Nine quantum particles joined as a tree with four leaves: bounds from springs

Nine distinguishable particles of mass 1 move in the three-dimensional continuum at zero total momentum. They are bonded along 12, 13, 26, 28, 34, 35, 67, 89, and H = Σpᵢ²/2mᵢ + Σ_bonds v(r), with ħ = 1. Bound the ground-state energy E for v = −1/r and v = r⁴.

Bounds are rounded outwards (lower ones down, upper ones up), and the constants in their formulas in the safe direction. Percentages come from the printed numbers.

If the kinetic energy is at least Σap², with each p conjugate to its bond, then E is at least the sum of the lowest levels e(a) of ap² + v. The naive split divides each particle's 1/2m equally among its bonds. Any springs kr²/2 on the bonds give a split that wastes nothing: if their ground state has ⟨r²⟩ = (3/2)D on a bond, then a = kD²/2 and p = Σₗ⟨rₗ·r⟩pₗ/⟨r²⟩ (optimized Hall–Post). In the tables D, a and e are rounded down in turn, and sums count each bond of a row. For k = 1 the normal modes' z = ω² solve (z − 1)(z² − 3z + 1)(z⁵ − 12z⁴ + 51z³ − 91z² + 62z − 9) = 0, and are 0.195, 0.382, 1, 1.21, 2.14, 2.62, 3.91, 4.54, so Σω = ΣD ≈ 10.35.
bonds | naive a | D | a
12 | 1/4 + 1/6 = 5/12 | 1.23462 | 0.76214
13 | 1/4 + 1/6 = 5/12 | 1.24412 | 0.77391
26, 28 | 1/6 + 1/4 = 5/12 | 1.25323 | 0.78529
34, 35 | 1/6 + 1/2 = 2/3 | 1.32789 | 0.88164
67, 89 | 1/4 + 1/2 = 3/4 | 1.35484 | 0.91779

For v = −1/r, scaling gives e(a) = −0.25/a. The best springs obey k ∝ 1/D^(3/2), solved by iteration (0.09 s) and rounded.
bond | naive e | e at k = 1 | tuned k | D | a | e
12 | −0.6000 | −0.3281 | 1 | 1.2437 | 0.7733 | −0.3233
13 | −0.6000 | −0.3231 | 0.95 | 1.2882 | 0.7882 | −0.3172
26 (×2) | −0.6000 | −0.3184 | 0.92 | 1.3165 | 0.7972 | −0.3136
34 (×2) | −0.3750 | −0.2836 | 0.7 | 1.5775 | 0.8709 | −0.2871
67 (×2) | −0.3334 | −0.2724 | 0.64 | 1.6764 | 0.8993 | −0.2780
Summing over bonds gives E ≥ −3.8168 (naive), −2.4000 (k = 1) and −2.3979 (tuned k). Parabolas α + 0.0236 kr²/2 that touch v lie above it, so envelope theory gives Σα + (3/2)Σω ≤ −3.1957 + 13.8666 × √0.0236, and E ≤ −1.0654. A Gaussian with variances sD has ⟨H⟩ ≤ 3.4667/s − 5.3121/√s, so E ≤ −2.0349 at s = 1.7. Write it as exp(−ρ²/4s). Any function of this hyperradius ρ sees at most −0.57779∇² − 25.200/ρ in 24 dimensions, the operator that reproduces those terms, so E ≤ −2.0776. On a tree, a product of two-body ground states has no cross terms, so E ≤ 8 e(1) ≤ −2.0000.
Thus −2.3979 ≤ E ≤ −2.0776. Relative to the best upper bound, the three splits fall short by 84%, 16% and 15%, and the envelope misses by 49%. Tuning the springs closes under 1% of the gap left at k = 1.

For v = r⁴, scaling gives e(a) ≥ 3.79967 a^(2/3). The best springs obey k ∝ D, solved by iteration (0.09 s) and rounded.
bond | naive e | e at k = 1 | tuned k | D | a | e
12 | 2.119 | 3.1703 | 0.94 | 1.27246 | 0.76100 | 3.1671
13 | 2.119 | 3.2028 | 0.94 | 1.28077 | 0.77097 | 3.1947
26 (×2) | 2.119 | 3.2341 | 0.95 | 1.28433 | 0.78351 | 3.2293
34 (×2) | 2.899 | 3.4936 | 0.99 | 1.33583 | 0.88329 | 3.4979
67 (×2) | 3.136 | 3.5884 | 1 | 1.35663 | 0.92022 | 3.5947
Summing over bonds gives E ≥ 20.546 (naive), 27.0053 (k = 1) and 27.0056 (tuned k). Parabolas α + 4.04 kr²/2 that touch v lie below it, so envelope theory gives Σα + (3/2)Σω ≥ −7.684 + 15.297 × √4.04, and E ≥ 23.062. A Gaussian with variances sD has ⟨H⟩ ≤ 3.8245/s + 207.13 s², so E ≤ 27.347 at s = 0.21. Functions of its hyperradius see at most −0.63742∇² + 0.33194 ρ⁴ in 24 dimensions, so E ≤ 27.277. On a tree, a product of two-body ground states has no cross terms, so E ≤ 8 e(1) ≤ 30.398, as e(1) ≤ 3.79968.
Thus 27.0056 ≤ E ≤ 27.277. Relative to the best upper bound, the three splits fall short by 25%, 1.0% and 0.99%, and the envelope misses by 15%. Tuning the springs closes under 1% of the gap left at k = 1.